Bounds on the magnetization curve of the spin-1 Heisenberg antiferromagnet on the simplex-decorated square lattice, J = (1, 2/3, 1)

Spins 1 sit on the infinite square lattice with every site replaced by a fully connected group of sites, one for each of its bonds. Its 2D cell has four sites (A1 to A4), and A2(0,−1) is A2 shifted by (0,−1) cells. Each cell's eight bonds form three symmetry classes:
class 1, J₁ = 1: A1–A3, A1–A4, A2–A3, A2–A4 (making squares)
class 2, J₂ = 2/3: A1–A2, A3–A4 (making dimers)
class 3, J₃ = 1: A1–A2(0,−1), A3–A4(1,0) (making dimers)
H = Σ J Sᵢ·Sⱼ − h Σ Sᶻᵢ counts each bond once, with ħ = 1. Bound the ground-state energy per site e at every h ≥ 0, and the field h* at which all spins become polarized.

Decimal bounds and ranges are rounded outwards (lower ends down, upper ends up). Gaps and the trial energy's size come from the rounded bounds.

Let c₁, c₂, c₃ be the mean of ⟨S·S⟩ over each class, and m that of ⟨Sᶻ⟩. Then e = c₁ + (1/3)c₂ + (1/2)c₃ − hm. A piece with total spin T has Tᶻ ≤ T, so any rising line under its levels, plotted against T, is an operator inequality in Tᶻ. Averaged over the piece's symmetry copies, it holds for these means in any state. S₁, S₂, … are a piece's spins as listed, and a sum of spins shares its letter with its quantum number.

The bond A1–A3 has levels −2, −1, 1 at T = 0, 1, 2, so c₁ ≥ max[−2, 2m − 2, 4m − 3].
The bond A1–A2 likewise gives c₂ ≥ max[−2, 2m − 2, 4m − 3].
The bond A1–A2(0,−1) likewise gives c₃ ≥ max[−2, 2m − 2, 4m − 3].
(a) On the tetrahedron {A1, A2, A3, A4}, T = S₁+S₂+S₃+S₄ gives S₁·S₂ + S₁·S₃ + S₁·S₄ + S₂·S₃ + S₂·S₄ + S₃·S₄ = (1/2)T(T+1) − 4. Its lowest level for each T is −4, −3, −1, 2, 6 at T = 0, 1, 2, 3, 4, and Tᶻ averages to 4m. So
  4c₁ + 2c₂ ≥ max[−4, 4m − 4, 8m − 5, 12m − 7, 16m − 10].
(b) On the tailed triangle {A1, A2(0,−1), A3, A4}, K = S₃+S₄, L = S₂+K and T = S₁+L give 2S₁·L + S₃·S₄ = T(T+1) − L(L+1) + (1/2)K(K+1) − 4. Its lowest level for each T is −6, −7, −7, −1, 7 at T = 0, 1, 2, 3, 4, and Tᶻ averages to 4m. So
  4c₁ + c₂ + 2c₃ ≥ max[−7, 24m − 19, 32m − 25].

Minimizing e under these, with c₁ ≤ 1, c₂ ≤ 1, c₃ ≤ 1 and |m| ≤ 1, gives a broken line:
h | optimal c₁, c₂, c₃ | optimal m | e ≥
0 to 2/3 | −1/2, −1, −2 | 0 | −11/6
2/3 to 3 | −5/4, 1, −3/2 | 1/4 | −5/3 − (1/4)h
3 to 5 | −3/4, 1, −1 | 1/2 | −11/12 − (1/2)h
5 to 6 | 0, 1, 0 | 3/4 | 1/3 − (3/4)h
above 6 | 1, 1, 1 | 1 | 11/6 − h
As e is concave in h, and its slope is at least −1, only the corners need proof, each by a positive combination of the inequalities:
  h = 0: e = (1/6)c₃ + (1/6)(2c₁ + c₂) + (1/6)(4c₁ + c₂ + 2c₃) ≥ −1/3 − 1/3 − 7/6 = −11/6
  h = 2/3: e = (1/6)(c₃ − 2m) + (1/6)(2c₁ + c₂ − 2m) + (1/6)(4c₁ + c₂ + 2c₃) ≥ −1/3 − 1/3 − 7/6 = −11/6
  h = 3: e = (1/6)(−c₂) + (1/2)(c₃ − 2m) + (1/2)(2c₁ + c₂ − 4m) ≥ −1/6 − 1 − 5/4 = −29/12
  h = 5: e = (1/6)(−c₂) + (1/2)(c₃ − 4m) + (1/2)(2c₁ + c₂ − 6m) ≥ −1/6 − 3/2 − 7/4 = −41/12
  h = 6: e = (1/3)(c₁ − 4m) + (1/2)(c₃ − 4m) + (1/3)(2c₁ + c₂ − 8m) ≥ −1 − 3/2 − 5/3 = −25/6

Trial states give upper bounds. In the cone state the spins have azimuth 0° at A1, 0° at A2, 180° at A3, 180° at A4, advancing by 180° and 180° per cell along the axes, and one polar angle θ. So e ≤ −(7/6) sin²θ + (11/6) cos²θ − h cos θ, which is least at cos θ = (1/6)h, up to 1.
State 1 has all spins up: c₁ = 1, c₂ = 1, c₃ = 1 and m = 1, so e ≤ 11/6 − h.

The pieces are added one at a time below. Gaps are relative to 1.166, the size of the trial energy at h = 0. The last column is what the inequalities allow once e is at most the trial energy, before that is rounded.
h | e ≥ from bonds | with (a) | with (b) | e ≤ | gap | m over its saturated value
0 | −3.667 | −2.167 | −1.834 | −1.166 (cone) | 57% | ≤ 0.42
1 | −3.667 | −2.167 | −1.917 | −1.250 (cone) | 57% | ≤ 0.55
2 | −3.667 | −2.167 | −2.167 | −1.500 (cone) | 57% | ≤ 0.64
3 | −3.667 | −2.417 | −2.417 | −1.916 (cone) | 43% | 0.03 to 0.75
4 | −3.834 | −2.917 | −2.917 | −2.500 (cone) | 36% | 0.20 to 0.84
5 | −4.334 | −3.417 | −3.417 | −3.250 (cone) | 14% | 0.41 to 0.92

Above h = 6 the lower bound equals the polarized state's energy, so h* ≤ 6. The cone is lower than that state up to h = 6. So h* = 6 exactly.